Squares of differential operators for a position-dependent mass

(a) On the line, with p = −i d/dx, let H = 2px²p + p² + 4x⁴ + (1/2)x². Enclose E₀, the infimum of ⟨H⟩.
(b) As in (a), with H = 3px²p + p² + 4x⁴ + (1/2)x².

Bounds are rounded outwards (lower ones down, upper ones up). Gaps and percentages come from the rounded numbers as printed.

(a) H is real, so take ψ real. Products are reduced by parts: ∫fψψ′ = −½∫f′ψ².

The squares
  4‖x²ψ − (7/20)ψ‖² = ⟨4x⁴ − (14/5)x² + 49/100⟩
  2‖xψ′‖² = ⟨2px²p⟩
  ‖ψ′ + (9/5)xψ‖² = ⟨p² + (81/25)x² − 9/5⟩
  (3/50)‖xψ‖² = ⟨(3/50)x²⟩
add up to ⟨H − 131/100⟩, so E₀ ≥ 131/100 = 1.31.

Mixing xψ′ into the squares does better:
  4‖x²ψ + (7/10)xψ′ + (7/40)ψ‖² = ⟨(49/25)px²p + 4x⁴ − 7x² − 147/400⟩
  (1/25)‖xψ′ + (1/4)ψ‖² = ⟨(1/25)px²p − 3/400⟩
  ‖ψ′ + (27/10)xψ‖² = ⟨p² + (729/100)x² − 27/10⟩
  (21/100)‖xψ‖² = ⟨(21/100)x²⟩
These add up to ⟨H − 123/40⟩, so E₀ ≥ 123/40 = 3.075.

The state e^(−5x²/4) has ⟨px²p⟩ = 3/4, ⟨p²⟩ = 5/4, ⟨x⁴⟩ = 3/25 and ⟨x²⟩ = 1/5, so E₀ ≤ 3/2 + 5/4 + 12/25 + 1/10 = 333/100 = 3.33.

So 3.075 ≤ E₀ ≤ 3.330, a gap of 11% of the height above the least value of H's Weyl symbol (2.27). Numerically (uncertified) E₀ ≈ 3.2687. On the same scale the lower bounds 1.310 and 3.075 miss it by 86% and 8.5%, and the upper by 2.7%.

(b) The squares
  4‖x²ψ − (7/20)ψ‖² = ⟨4x⁴ − (14/5)x² + 49/100⟩
  3‖xψ′‖² = ⟨3px²p⟩
  ‖ψ′ + (9/5)xψ‖² = ⟨p² + (81/25)x² − 9/5⟩
  (3/50)‖xψ‖² = ⟨(3/50)x²⟩
add up to ⟨H − 131/100⟩, so E₀ ≥ 131/100 = 1.31.

Mixing xψ′ into the squares does better:
  4‖x²ψ + (27/32)xψ′ + (9/32)ψ‖² = ⟨(729/256)px²p + 4x⁴ − (63/8)x² − 81/128⟩
  (39/256)‖xψ′ + (1/3)ψ‖² = ⟨(39/256)px²p − 13/384⟩
  ‖ψ′ + (23/8)xψ‖² = ⟨p² + (529/64)x² − 23/8⟩
  (7/64)‖xψ‖² = ⟨(7/64)x²⟩
These add up to ⟨H − 85/24⟩, so E₀ ≥ 85/24 > 3.54.

The state e^(−x²) has ⟨px²p⟩ = 3/4, ⟨p²⟩ = 1, ⟨x⁴⟩ = 3/16 and ⟨x²⟩ = 1/4, so E₀ ≤ 9/4 + 1 + 3/4 + 1/8 = 33/8 < 4.13.

So 3.54 ≤ E₀ ≤ 4.13, a gap of 24% of the height above the least value of H's Weyl symbol (2.42). Numerically (uncertified) E₀ ≈ 3.924. On the same scale the lower bounds 1.31 and 3.54 miss it by 108% and 16%, and the upper by 8.5%.